Ground-state energy of soft matter in 4 dimensions with the double-Gaussian potential exp(−1.5r²) − 0.25 exp(−4.5r²)

Identical classical particles lie in 4 dimensions at mean density 1, with the pair energy v(r) = exp(−1.5r²) − 0.25 exp(−4.5r²). They may coincide. Bound e₀, the infimum of the energy per particle e over all periodic configurations, with any cell and any number of particles in it.

Bounds are rounded outwards (lower ones down, upper ones up). Unless stated otherwise, gaps come from the printed bounds, and shares of the gap are rounded so that they add up.

Poisson summation gives, for any smooth and rapidly falling radial h,
e = [ĥ(0) − h(0)]/2 + ½ Σ n (v − h)(r) + ½ Σ m ĥ(k),
where n is the mean number of partners at distance r, m ≥ 0 is the Bragg intensity at |k| > 0 (1 for each reciprocal vector of a lattice), and transforms use exp(−2πik·x). The first term is Cohn and Kumar's bound if h ≤ v and ĥ ≥ 0. Numerically v̂(0) = 4.2646, and v̂ dips to −0.0078 at k = 1.04, so h = v isn't allowed. The D₄ crystal has its first Bragg shell at 1.189, and putting that at the dip would take (1.189/1.04)⁴ = 1.7 particles per site.

The best trial crystal from a wider scan, and four of its rivals, with each pair on a site costing v(0) = 0.75. Both v and e use the unrounded r, and e covers all shells, with the tail bounded.
crystal | per site | first three r (n) on other sites | v(r) | e, at most
D₄ | 2 | 1.414 (48), 2 (48), 2.449 (192) | 0.0498, 0.00248, 0.000123 | 1.64068
A₄* | 2 | 1.301 (20), 1.593 (40), 2.057 (40) | 0.0789, 0.0222, 0.00176 | 1.6543
A₄ | 2 | 1.375 (40), 1.945 (60), 2.382 (120) | 0.0585, 0.00343, 0.000201 | 1.6616
D₄ | 3 | 1.565 (72), 2.213 (72), 2.711 (288) | 0.0254, 0.000644, 1.63×10⁻⁵ | 1.6887
D₄ | 1 | 1.189 (24), 1.682 (24), 2.06 (96) | 0.119, 0.0144, 0.00172 | 1.6929

A certificate of degree 3. With x = 0.5πr² and y = πk²/0.5, the transform takes x, x², x³ times e⁻ˣ to 2 − y, 6 − 6y + y², 24 − 36y + 12y² − y³ times 0.5^(−2) e⁻ʸ. So
h = (0.7495 + 0.1407x + 0.004229x² − 0.002906x³) e⁻ˣ has
ĥ = 0.5^(−2) (0.98653 − 0.061458y − 0.030643y² + 0.002906y³) e⁻ʸ.
Interval arithmetic proves h ≤ v and ĥ ≥ 0. It's nearly tight at r = 0 (v = 0.7500, h = 0.7495), r = 1.52 (v = 0.03125, h = 0.03123) and k = 1.12 (ĥ = 3.2×10⁻⁵). With ĥ(0) = 3.9461 it gives e₀ ≥ 1.598.

Higher degrees, verified in the same way, with the best of five widths. Gaps are relative to the correlation energy, 0.4916, by which the upper bound undercuts the 2.1323 of uncorrelated particles. The shells (uncertified) are the first with a weight over 0.001 in the relaxed optimum, the cheapest n, m ≥ 0 that obey Poisson's formula to that degree. No configuration need have them.
degree | x/πr² | r (n) | k (m) | lower bound | gap | seconds (for that width)
3 | 0.5 | 0 (1.08), 1.516 (74.9) | 1.125 (79.6) | 1.6003 | 8.2% | 0.08
7 | 0.4 | 0 (1.1), 1.455 (57.1), 2.344 (216) | 1.005 (27.6) | 1.63350 | 1.5% | 0.1
15 | 0.5 | 0 (1.08), 1.446 (55.1), 2.274 (161) | 1.002 (26.5), 1.577 (78.1) | 1.63560 | 1.0% | 0.2
27 | 0.8 | 0 (1.08), 1.446 (55), 2.27 (158) | 1.002 (26.4), 1.574 (75.8) | 1.63565 | 1.0% | 0.3
41 | 1 | 0 (1.08), 1.446 (55), 2.27 (157) | 1.002 (26.4), 1.574 (75.7) | 1.63565 | 1.0% | 0.6
So 1.63565 ≤ e₀ ≤ 1.64068.

The gap, from unrounded values, shell by shell in the best trial state:
shell | n or m | share of gap
r = 0 | 1 | under 0.1%
r = 1.414 | 48 | 10.8%
r = 2 | 48 | 40.8%
k = 1 | 24 | 0.2%
k = 1.414 | 24 | 34.5%
k = 1.732 | 96 | 6.7%
Farther shells supply 7.0%.

The last h also proves e₀ ≥ 2.01065ρ − 0.375 at every density ρ. If no two particles are closer than r₀, h ≤ v is only needed beyond it, and degree 41 gives e ≥ 1.63647 for r₀ = 0.05, e ≥ 1.63883 for r₀ = 0.1 and e ≥ 1.64736 for r₀ = 0.2. So no configuration that keeps all particles 0.2 apart can reach e₀.